Two bosons in a tilted lattice of five wells, in one dimension

Two bosons (ħ = m = 1) move in the continuum between hard walls at x = ±10, in the potential v(x) = −0.5 cos(πx/2) + 0.2x. They have the Rydberg-dressed repulsion w(r) = 2/[1 + (r/2)⁶]. E is the lowest level, and E′ the second level.

Bounds, including those on one-particle levels, are rounded outwards (lower ones down, upper ones up). Tabulated gaps come from the printed numbers.

The lowest one-particle levels are:
orbital | free wavenumber | energy to first order in v | certified at least
1 | (1/20)π | 0.012 + 0 | −1.598
2 | (1/10)π | 0.049 + 0 | −0.892
3 | (3/20)π | 0.111 + 0 | −0.570
4 | (1/5)π | 0.197 + 0 | −0.112
5 | (1/4)π | 0.308 − 0.250 | 0.044
Dropping w gives E ≥ −2 × 1.598 = −3.196.

A preliminary trial state gives E ≤ −2.34. Bazley's inequality w ≥ P[P(w + c)⁻¹P]⁻¹P − c holds for any projection P and shift c > 0. If P keeps the orbital products with energy under the cutoff −2.34 + c, all others stay at or above −2.34, and a finite matrix gives the bound. For the orbitals (1,1) alone, ⟨w⟩ ≈ 1.861 would become 1/0.4431 − 0.5 ≈ 1.757 at c = 0.5. The cutoff −1.84 keeps (1,1), (1,2) and (1,3), where 1/(w + 0.5) ≈ [[0.443, −0.078, −0.007], [−0.078, 1.475, −0.457], [−0.007, −0.457, 0.758]]. From unrounded entries and orbital energies, H becomes [[−1.408, 0.157, 0.117], [0.157, −2.144, 0.511], [0.117, 0.511, −1.038]], which gives −2.356. The best trial state's main configurations in the first eight orbitals have these uncertified weights.
orbitals | energy | in that matrix's lowest state | in the best trial state
(1,2) | −1.598 − 0.892 = −2.490 | 0.8645 | 0.8411
(1,3) | −1.598 − 0.570 = −2.168 | 0.1232 | 0.1190
(1,1) | −2 × 1.598 = −3.196 | 0.0123 | 0.0121
(2,2) | −2 × 0.892 = −1.784 | left out | 0.0110
(2,3) | −0.892 − 0.570 = −1.462 | left out | 0.0067
(1,5) | −1.598 + 0.044 = −1.554 | left out | 0.0055
(1,4) | −1.598 − 0.112 = −1.710 | left out | 0.0030
all others | – | under 0.0005 | 0.0016

Rayleigh–Ritz gives upper bounds, and gaps are relative to w's effect, 0.854.
c | cutoff | states | lower | upper | gap | time
0.5 | −1.84 | 3 | −2.356 | −2.289 | 7.8% | 80 ms
1.5 | −0.84 | 12 | −2.3441 | −2.3383 | 0.68% | 80 ms
3 | 0.66 | 33 | −2.3425 | −2.3412 | 0.15% | 90 ms
5 | 2.66 | 84 | −2.34225 | −2.34213 | 0.014% | 70 ms
10 | 7.66 | 240 | −2.342214 | −2.342190 | 0.0028% | 0.15 s
30 | 27.66 | 873 | −2.3422115 | −2.3422090 | 0.00029% | 1.6 s
So −2.3422115 ≤ E ≤ −2.3422090. Even without w, the enclosures of the orbital energies would leave a gap of 9.8×10⁻⁷. The trial state has ⟨w⟩ ≈ 0.0909 and largest natural occupations 1.075, 0.919, 0.005, 0.001.

The same method encloses the other states.
state | bound without w | main orbitals and weight | lower | upper | minus E
second level | −2.490 | (1,4), 88% | −1.696871 | −1.696857 | [0.6453380, 0.6453545]
third level | −2.168 | (1,5), 46% | −1.5387289 | −1.5387260 | [0.8034801, 0.8034855]

Other repulsions give:
w | E | E′ − E
0.2/[1 + (r/2)⁶] | [−3.00907, −3.00906] | [0.55410, 0.55413]
0.5/[1 + (r/2)⁶] | [−2.73581, −2.73580] | [0.31692, 0.31694]
1/[1 + (r/2)⁶] | [−2.41006, −2.41005] | [0.15355, 0.15357]
3/[1 + (r/2)⁶] | [−2.30263, −2.30262] | [0.61742, 0.61744]